Casimir bounds for Fe₈ as a sulfide-bridged doubly bridged double cubane

Sites 1, 2, 7, 8 are Fe³⁺ (s = 5/2); sites 3, 4, 5, 6 are Fe²⁺ (s = 2). H = Σ J Sᵢ·Sⱼ over 14 bonds (model values, cm⁻¹):
J = 200 on 1–2, 1–3, 1–4, 2–3, 2–4, 5–7, 5–8, 6–7, 6–8, 7–8
J = 100 on 3–4, 5–6
J = 50 on 3–6, 4–5
Bound E₀, the lowest of its 810,000 energies, by splitting H into solvable pieces.

Bounds are rounded outwards (lower ones down, upper ones up). Gaps, the slack and its shares come from the printed numbers.

If H is a sum of pieces, E₀ is at least the sum of their lowest eigenvalues. S(A) sums the spins on the sites A, so S(A)² = Σ s(s+1) + 2Σ Sᵢ·Sⱼ. Two such spins of sizes a and b, coupled to c (written a ⊗ b → c), have S(A)·S(B) = [c(c+1) − a(a+1) − b(b+1)]/2. Images are under the 16 symmetries generated by (7 8), (3 4)(5 6), (1 2) and (1 7)(2 8)(3 5)(4 6).

Minimizing each bond, E₀ ≥ −2×200×(5/2)×(5/2 + 1) − 8×200×2×(5/2 + 1) − 2×100×2×(2 + 1) − 2×50×2×(2 + 1) = −16500. That would need S₃·S(1,2,4,6) = −2×7 − 2×6 = −26, below its minimum −20.

A star is a site with some of its neighbours. A linear program shares the couplings among stars:
  25 S₃·S(1,2,4,6) ≥ −25×2×(9 + 1) = −500; likewise S₄·S(1,2,3,5), S₅·S(4,6,7,8) and S₆·S(3,5,7,8)
  100 S₁·S(2,3,4) ≥ −100×(5/2)×(13/2 + 1) = −1875; likewise S₂·S(1,3,4), S₇·S(5,6,8) and S₈·S(5,6,7)
  25 S₃·S(1,2,4) ≥ −25×2×(7 + 1) = −400; likewise S₄·S(1,2,3), S₅·S(6,7,8) and S₆·S(5,7,8)
  50 S₃·S(1,2) ≥ −50×2×(5 + 1) = −600; likewise S₄·S(1,2), S₅·S(7,8) and S₆·S(7,8)
Pairs in several pieces get their full J: 2×100 = 200 on 1–2; 100 + 50 + 2×25 = 200 on 1–3; 4×25 = 100 on 3–4; 2×25 = 50 on 3–6 (and pairs equivalent by symmetry). So E₀ ≥ −4×500 − 4×1875 − 4×400 − 4×600 = −13500. No weights do better: ⟨Sᵢ·Sⱼ⟩ = −6.75 on 1–2, 7–8; −6 on 1–3, 1–4, 2–3, 2–4, 5–7, 5–8, 6–7, 6–8; −4 on 3–4, 3–6, 4–5, 5–6 obeys all such inequalities at this energy. But it makes S(1,2,3,4)² = 29.5 + 2×(−6.75 − 4×6 − 4) = −40, below its minimum 0.

Adding triangles and tetrahedra:
  100 S(1,2,3,4)² ≥ 0; likewise S(5,6,7,8)²
  −100 S₃·S₄ ≥ −100×2×2 = −400; likewise S₅·S₆
  50 S₃·S₆ ≥ −50×2×(2 + 1) = −300; likewise S₄·S₅
Pairs in several pieces get their full J: 200 − 100 = 100 on 3–4 (and pairs equivalent by symmetry). Subtract the squares' s(s+1) terms, 400×8.75 + 400×6 = 5900. So E₀ ≥ −2×400 − 2×300 − 5900 = −7300. Bicliques such as S(1,2)·S(3,4) gain nothing.

S(A)², S(B)² and S(A)·S(B) commute, so mixed pieces are solvable too, bonded or not:
  −8 S(1,2)·S(5,6) + 4 S(1,2)² − 37 S(5,6)² is least at 4 ⊗ 4 → 8: −8×16 + 4×20 − 37×20 = −788 [2 images]
  87 S₃·S(1,2,4) + 44 S(1,2,4)² is least at 2 ⊗ 2 → 0: 87×(−6) + 44×6 = −258 [4 images]
  25 S₃·S(1,2,6) + 4 S(1,2,6)² is least at 2 ⊗ 6 → 4: 25×(−14) + 4×42 = −182 [4 images]
Pairs in several pieces get their full J: 2×88 + 3×8 = 200 on 1–2; 88 + 87 + 25 = 200 on 1–3; 8 − 8 = 0 on 1–5; 2×87 − 74 = 100 on 3–4; 2×25 = 50 on 3–6 (and pairs equivalent by symmetry). Subtract the squares' s(s+1) terms, 400×8.75 + 44×6 = 3764. So E₀ ≥ −2×788 − 4×258 − 4×182 − 3764 = −7100.

Any state's mean energy bounds E₀ from above. A collinear state with 3, 4, 7, 8 down frustrates 1–2, 3–4, 5–6, 7–8 and gives −8×1000 − 2×200 + 2×400 + 2×1250 = −5100. In a coupled state Sᵢ acts as gᵢS(A) (projection theorem), with g = 1 at first. Joining A to B adds the energy K times the product S(A)·S(B), where K = Σ J gᵢgⱼ over the bonds between them:
  Align S(3,4) to 4: g = 1/2, inner bonds 100×4 = 400.
  Align S(5,6) to 4: g = 1/2, inner bonds 100×4 = 400.
  S₁ with S₂, 5/2 ⊗ 5/2 → 4: product (20 − 8.75 − 8.75)/2 = 1.25, K = 200, energy 250; g scales by 1/2 and 1/2.
  S₇ with S₈, 5/2 ⊗ 5/2 → 4: product (20 − 8.75 − 8.75)/2 = 1.25, K = 200, energy 250; g scales by 1/2 and 1/2.
  S(5,6) with S(7,8), 4 ⊗ 4 → 0: product (0 − 20 − 20)/2 = −20, K = 4×200×(1/2)×(1/2) = 200, energy −4000.
  S(1,2) with S(3,4), 4 ⊗ 4 → 0: product (0 − 20 − 20)/2 = −20, K = 4×200×(1/2)×(1/2) = 200, energy −4000.
So E₀ ≤ 2×400 + 2×250 − 2×4000 = −6700, with S = 0.

method | certified E₀ | relative gap to −6870.9
14 bonds | ≥ −16500.0 | 140%
+ 60 stars | ≥ −13500.0 | 96.5%
+ 10 triangles and tetrahedra | ≥ −7300.0 | 6.2%
+ 7 bicliques | ≥ −7300.0 | 6.2%
10 pieces as above | ≥ −7100.0 | 3.3%
SDP, ⟨O†O⟩ ≥ 0 for O linear in the spins (7 moments, <0.1 s) | ≥ −7700.1 | 12%
SDP, O quadratic (67 moments, 0.1 s) | ≥ −6895.2 | 0.35%
collinear | ≤ −5100.0 | 26%
coupled | ≤ −6700.0 | 2.5%
matrix-product state (21 multiplets kept, S = 0, 1 s) | ≤ −6870.9 | 0

Uncertified ⟨Sᵢ·Sⱼ⟩, averaged over images, in the matrix-product state (coupled state in brackets): 1.25 (1.25) on 1–2, −4.93 (−5.00) on 1–3, 3.98 (4.00) on 3–4, −2.87 (0.00) on 3–6. The last split's slack, −6870.9 + 7100 = 229.1, divides among its pieces by how far their means in that state (from unrounded correlations) exceed their minima:
piece | mean | minimum | share with images
87 S₃·S(1,2,4) + 44 S(1,2,4)² | −233.6 | −258 | 43%
−8 S(1,2)·S(5,6) + 4 S(1,2)² − 37 S(5,6)² | −744.3 | −788 | 38%
25 S₃·S(1,2,6) + 4 S(1,2,6)² | −171 | −182 | 19%